Sum-rule bounds on the polarizability of ClBO

ClBO is linear, in the order Cl–B–O along z. It has Cl–B = 1.69 Å and B–O = 1.21 Å. Ĥ is the Coulomb Hamiltonian of 8 electrons (22 more are frozen) in 8 orbitals: 2π⁴ 3π⁴ of Hartree–Fock (RHF) in aug-cc-pVDZ, and the 4 virtual combinations spanning their coupled response to an electric field along z. Its rounded integrals define a finite-basis problem, not the continuum one. Energies are in Eh, with totals counted from E(RHF) = −559.146 Eh. The Fock levels are 2π −0.572 (56% on Cl), 3π −0.500 (54% on O), v₁ 0.178 and v₂ 0.458. Percentages are uncertified weights of orbitals on atoms and, below, of vectors in excitations i → a of the RHF determinant (only the largest are listed).

ψ is the lowest of 900 ¹A₁ states (in C₂v). An excited state n, at ω above it, has strength s = |⟨n|Z|ψ⟩|², where Z sums the electrons' coordinates. Bound α_zz = 2Σs/ω in atomic units, from the sums m_k = Σsωᵏ, which are expectation values in ψ, and a sharp floor under ω. Bounds are rounded outwards. Widths are taken from the printed bounds; other table entries, intermediate steps and diagnostics use unrounded values.

Z takes ψ into 899 excited ¹A₁ states, as 84% 3π → v₁ and 8.1% 2π → v₂. The lowest (93% 3π → v₁) has ω ≥ Δ = 0.370. Both ψ and Δ come from an untimed diagonalization, and are then verified. The sums are m₀ = 6.89640, m₁ = 3.43312, m₂ = 1.87697 and m₃ = 1.27538. Putting every ω at Δ gives Unsöld's α_zz ≤ 2m₀/Δ = 13.793/0.370 ≈ 37.3. The mean is a₁ = m₁/m₀ = 0.49781, so by convexity α_zz ≥ 13.793/0.49781 ≈ 27.7. With the variance b₁² = m₂/m₀ − a₁² ≈ 0.02435, the worst case is a 2×2 matrix with elements a₁, b₁ and a* that has one level at Δ. That needs a* = 0.370 + 0.02435/(0.49781 − 0.370) ≈ 0.5605, so α_zz ≤ 13.793/(0.49781 − 0.02435/0.5605) ≈ 30.4. From m₃ the true element is a₂ ≈ 1.533, and 13.793/(0.49781 − 0.02435/1.533) > 28.61 is a lower bound again. In general the sums through m_2k fix k Lanczos steps, and α_zz = 2m₀/(a₁ − b₁²/(a₂ − b₂²/…)). As the derivatives of 1/ω alternate in sign, this is too low when cut off after a_k (Gauss), and too high when closed by the a* that puts a pole at Δ (Radau):
k | a_k | b_k | a* | α_zz ≥ | ≤ | width/middle
1 | 0.4978 | 0.1560 | 0.5605 | 27.7 | 30.4 | 9.3%
2 | 1.533 | 0.4836 | 0.6105 | 28.61 | 28.94 | 1.1%
3 | 1.829 | 0.8497 | 0.9624 | 28.705 | 28.776 | 0.25%
4 | 2.349 | 0.8045 | 0.8368 | 28.725 | 28.739 | 0.049%
5 | 2.730 | 1.238 | 1.180 | 28.7280 | 28.7313 | 0.011%

The 5 steps take 7 ms. At k = 2, Gauss puts the rounded strengths 6.750 at 0.475 and 0.147 at 1.556, and Radau 1.573 at 0.370, 5.235 at 0.515 and 0.089 at 1.756. The uncertified spectrum's main lines are 6.49 at 0.467 (92% 3π → v₁), 0.0619 at 0.541 (87% 2π → v₁) and 0.207 at 0.814 (89% 2π → v₂). Radau's pole at Δ gives 29% of its bound, but that level is dark. The upper side has 66% of the unrounded slack. The oscillator strengths sum to 2m₁ = 6.87, against 8 active electrons.

For comparison, coupled Hartree–Fock with all electrons and all of aug-cc-pVDZ gives α_zz = 36.1 (uncertified). At a frequency ν < 0.370, 2/ω becomes 1/(ω − ν) + 1/(ω + ν). At k = 5, the ν² coefficient of α_zz lies in [129.04, 129.31], and α_zz(ν) in:
ν | k = 1 | k = 2 | k = 5
0.11 | [29.1, 32.8] | [30.23, 30.74] | [30.3805, 30.3879]
0.22 | [34.4, 43.5] | [36.3, 38.2] | [36.740, 36.785]
0.33 | [49.4, 119.6] | [55.1, 76.2] | [56.6, 57.7]

Changing B–O from 1.21 Å, with new orbitals:
B–O | Δ | m₀ | a₁ | b₁ | α_zz at k = 1 | at k = 5
1.10 Å | 0.412 | 6.500 | 0.5339 | 0.147 | [24.3, 26.2] | [25.0920, 25.0945]
1.40 Å | 0.297 | 7.495 | 0.4431 | 0.177 | [33.8, 39.3] | [35.921, 35.945]

So α_zz rises at each step from 1.10 Å to 1.40 Å.